A one-dimensional mixture of three Bose gases and one Fermi gas with contact repulsion

Spinless particles fill an infinite line, with ħ = 1, total density 1 and pair potentials λc δ(x − x′). We bound the ground-state energy per particle, E, at λ = 0.02, 0.1, 0.5 and 10.

Species | Density | Mass | c with A | c with B | c with C | c with D
A (boson) | 0.2 | 1 | 6 | 7 | 0 | 0
B (boson) | 0.1 | 4 | 7 | 8 | 2 | 2
C (boson) | 0.6 | 0.5 | 0 | 2 | 2 | 2
D (fermion) | 0.1 | 2 | 0 | 2 | 2 | –

Bounds on E and e(γ) are rounded outwards (lower ones down, upper ones up). Gaps come from the printed numbers.

A Lieb–Liniger gas of density n, inverse mass μ and coupling g has the energy density μn³e(γ)/2, with γ = g/(μn). Here e rises from γ at weak coupling to π²/3, and is enclosed from its integral equation, at the unrounded γ. The lowest state of any symmetry is bosonic, so this is a lower bound for any set of species that share μ and g. Split H into such pieces, where the μ's of those that hold a species add to at most its 1/mass, and the g's of those that hold a pair to at most its λc. The pieces' energies add to a lower bound. Like fermions never meet, so their coupling counts as ∞.

λ | Piece | n | μ | g | γ | e(γ) ≥ | Energy
0.02 | BCD | 0.8 | 0.17 | 0.04 | 0.294 | 0.2319 | 0.01009
0.02 | AB | 0.3 | 0.08 | 0.062 | 2.58 | 1.236 | 0.00133
0.02 | A | 0.2 | 0.92 | 0.058 | 0.315 | 0.2465 | 0.00091
0.02 | D | 0.1 | 0.33 | ∞ | ∞ | 3.289 | 0.00054
So E ≥ 0.0128. Unused coupling: AB 0.078, BB 0.058.
0.1 | BCD | 0.8 | 0.25 | 0.15 | 0.750 | 0.5102 | 0.03265
0.1 | CD | 0.7 | 0.25 | 0.045 | 0.257 | 0.2060 | 0.00883
0.1 | A | 0.2 | 1 | 0.6 | 3.00 | 1.352 | 0.00541
0.1 | C | 0.6 | 1.5 | 0.005 | 0.00556 | 0.005376 | 0.00087
So E ≥ 0.0477. Unused coupling: AB 0.7, BB 0.65, BC 0.05, BD 0.05, CD 0.005.
0.5 | BCD | 0.8 | 0.25 | 0.38 | 1.90 | 1.015 | 0.0650
0.5 | CD | 0.7 | 0.25 | 0.2 | 1.14 | 0.7071 | 0.0303
0.5 | A | 0.2 | 1 | 3 | 15.0 | 2.571 | 0.0103
0.5 | C | 0.6 | 1.5 | 0.42 | 0.467 | 0.3453 | 0.0559
So E ≥ 0.161. Unused coupling: AB 3.5, BB 3.62, BC 0.62, BD 0.62, CD 0.42.
10 | BCD | 0.8 | 0.25 | 4.2 | 21.0 | 2.747 | 0.1758
10 | CD | 0.7 | 0.25 | 3 | 17.1 | 2.646 | 0.1134
10 | A | 0.2 | 1 | 60 | 300 | 3.246 | 0.0130
10 | C | 0.6 | 1.5 | 12.8 | 14.2 | 2.540 | 0.4115
So E ≥ 0.713. Unused coupling: AB 70, BB 75.8, BC 15.8, BD 15.8, CD 12.8.

From above, a group of species shares one Lieb–Liniger wavefunction, with μ averaged over its particles and g over its pairs. Groups that overlap are independent, and add the mean field λc n n′ for each two of their species. Separate domains divide the line; n is then the density inside one, and its energy is weighted by its share.

λ | Group | Domain (share) | n | μ | g | γ | e(γ) ≤ | Energy
0.02 | AB | 1 (1) | 0.3 | 0.75 | 2/15 | 0.593 | 0.4215 | 0.00427
0.02 | C | 1 (1) | 0.6 | 2 | 0.04 | 0.0333 | 0.03083 | 0.00666
0.02 | D | 1 (1) | 0.1 | 0.5 | ∞ | ∞ | 3.290 | 0.00082
Mean field adds 0.00520, so E ≤ 0.0170.
0.1 | A | 1 (0.84) | 5/21 | 1 | 0.6 | 2.52 | 1.218 | 0.00690
0.1 | C | 1 (0.84) | 5/7 | 2 | 0.2 | 0.140 | 0.1191 | 0.03646
0.1 | D | 1 (0.84) | 5/42 | 0.5 | ∞ | ∞ | 3.290 | 0.00117
0.1 | B | 2 (0.16) | 0.625 | 0.25 | 0.8 | 5.12 | 1.789 | 0.00874
Mean field adds 0.01429, so E ≤ 0.0676.
0.5 | A | 1 (0.87) | 20/87 | 1 | 3 | 13.1 | 2.489 | 0.0132
0.5 | C | 1 (0.87) | 20/29 | 2 | 1 | 0.725 | 0.4966 | 0.1417
0.5 | D | 1 (0.87) | 10/87 | 0.5 | ∞ | ∞ | 3.290 | 0.0011
0.5 | B | 2 (0.13) | 10/13 | 0.25 | 4 | 20.8 | 2.743 | 0.0203
Mean field adds 0.0690, so E ≤ 0.246.
10 | A | 1 (0.82) | 10/41 | 1 | 60 | 246 | 3.238 | 0.0193
10 | C | 1 (0.82) | 30/41 | 2 | 20 | 13.7 | 2.517 | 0.8086
10 | B | 2 (0.08) | 1.25 | 0.25 | 80 | 256 | 3.240 | 0.0633
10 | D | 3 (0.1) | 1 | 0.5 | ∞ | ∞ | 3.290 | 0.0823
So E ≤ 0.974.

Method | λ = 0.02 | λ = 0.1 | λ = 0.5 | λ = 10
E ≥, pieces of one species (0.03 s per λ) | 0.0094 | 0.0367 | 0.131 | 0.582
E ≥, pieces of up to two species (0.07 s) | 0.0116 | 0.0442 | 0.153 | 0.698
E ≥, pieces of up to three species (0.08 s) | 0.0128 | 0.0477 | 0.161 | 0.713
E ≥, pieces of up to four species (0.08 s) | 0.0128 | 0.0477 | 0.161 | 0.713
E ≤, all independent | 0.0175 | 0.0768 | 0.332 | 4.583
E ≤, one group | 2.4263 | 2.4263 | 2.427 | 2.427
E ≤, all apart | 0.0420 | 0.1411 | 0.438 | 1.728
E ≤, best grouping | 0.0170 | 0.0676 | 0.246 | 0.974
best gap/upper bound | 25% | 29% | 35% | 27%